Temple's inequality for a cosh-type well in three-dimensional hyperbolic space

(a) A particle in three-dimensional hyperbolic space of curvature −1 has H = −∇² + V with V = (1/4) cosh⁴r + cosh²r − 8 sech²r (ħ²/2m = 1), where r is the distance from a fixed point. E₀ is its lowest energy. Enclose E₀ from the mean and variance of H in simple states, with a proved bound on the next level.
(b) As in (a), with V = 2 cosh⁴r + cosh²r − 8 sech²r.

Bounds are rounded outwards (lower ones down, upper ones up), and energy variances are rounded up. Gaps and percentages come from the rounded numbers as printed.

(a) The ground state has no node, so work among radial states. Here ∇²ψ = ψ″ + 2ψ′ coth r, with weight sinh²r. Put y = sech²r ∈ (0, 1], so that y′ = −2y tanh r, tanh²r = 1 − y and V = 1/(4y²) + 1/y − 8y.

Let E₁ be the next level in this sector. The Pöschl–Teller potential V₀ = −30y has levels eₙ = 1 − (4 − 2n)² for n < 2, and a continuum from 1. Since
  y²(V − V₀ − 25/2) = 1/4 + y − 25y²/2 + 22y³ = (y − 1/3)²(13/6 + 22y) + 1/108 ≥ 0
min–max gives E₁ ≥ −3 + 25/2 = 19/2.

If E₁ ≥ ρ, then (H − E₀)(H − ρ) ≥ 0, so a state of mean energy η < ρ and variance σ² gives Temple's bounds η − σ²/(ρ − η) ≤ E₀ ≤ η. Take ρ = 19/2.

For ψ = φ = (sech r)^(11/2), (H + 77/4)ψ = (1/(4y²) + 1/y + 111y/4)φ. Averaging over the normalized φ², ⟨yⁿ⁺¹⟩/⟨yⁿ⟩ = (2n + 9)/(2(n + 6)), so ⟨1/y⁴⟩ = 128/7, ⟨1/y³⟩ = 32/7, ⟨1/y²⟩ = 16/7, ⟨1/y⟩ = 10/7, ⟨y⟩ = 3/4 and ⟨y²⟩ = 33/56. Then
  (ψ, (H + 77/4)ψ) = ⟨1/(4y²) + 1/y + 111y/4⟩ = 4/7 + 10/7 + 333/16 = 365/16
  ‖(H + 77/4)ψ‖² = ⟨1/(16y⁴) + 1/(2y³) + 1/y² + 111/(8y) + 111/2 + 12321y²/16⟩ = 8/7 + 16/7 + 16/7 + 555/28 + 111/2 + 406593/896 = 479201/896
so η = −77/4 + 365/16 = 57/16 and σ² = 479201/896 − (365/16)² < 14.5. Thus E₀ ≥ 57/16 − 14.5/(19/2 − 57/16) = 1703/1520 > 1.12.

So 1.12 ≤ E₀ ≤ 3.57, a gap of 26% of the zero-point energy (9.31). Numerically (uncertified) E₀ ≈ 2.562. On the same scale the lower bound misses it by 15%, and the upper by 11%. With the numerical E₁ ≈ 14.03 for ρ, this state would give about 2.177 (uncertified).

(b) Put y = sech²r ∈ (0, 1], so that y′ = −2y tanh r, tanh²r = 1 − y and V = 2/y² + 1/y − 8y.

The Pöschl–Teller potential V₀ = −42y has levels eₙ = 1 − (5 − 2n)² for n < 5/2, and a continuum from 1. Since
  y²(V − V₀ − 53/2) = 2 + y − 53y²/2 + 34y³ = (y − 1/2)²(15/2 + 34y) + 1/8 ≥ 0
min–max gives E₁ ≥ −8 + 53/2 = 37/2.

Take ρ = 37/2.

For ψ = φ = sech⁶r, (H + 24)ψ = (2/y² + 1/y + 34y)φ. Averaging over the normalized φ², ⟨yⁿ⁺¹⟩/⟨yⁿ⟩ = 2(n + 5)/(2n + 13), so ⟨1/y⁴⟩ = 1155/128, ⟨1/y³⟩ = 231/64, ⟨1/y²⟩ = 33/16, ⟨1/y⟩ = 11/8, ⟨y⟩ = 10/13 and ⟨y²⟩ = 8/13. Then
  (ψ, (H + 24)ψ) = ⟨2/y² + 1/y + 34y⟩ = 33/8 + 11/8 + 340/13 = 823/26
  ‖(H + 24)ψ‖² = ⟨4/y⁴ + 4/y³ + 1/y² + 136/y + 68 + 1156y²⟩ = 1155/32 + 231/16 + 33/16 + 187 + 68 + 9248/13 = 423895/416
so η = −24 + 823/26 = 199/26 and σ² = 423895/416 − (823/26)² < 17.1. Thus E₀ ≥ 199/26 − 17.1/(37/2 − 199/26) = 18566/3055 > 6.07.

So 6.07 ≤ E₀ ≤ 7.66, a gap of 13% of the zero-point energy (12.3). Numerically (uncertified) E₀ ≈ 7.270. On the same scale the lower bound misses it by 9.8%, and the upper by 3.2%. With the numerical E₁ ≈ 25.20 for ρ, this state would give about 6.679 (uncertified).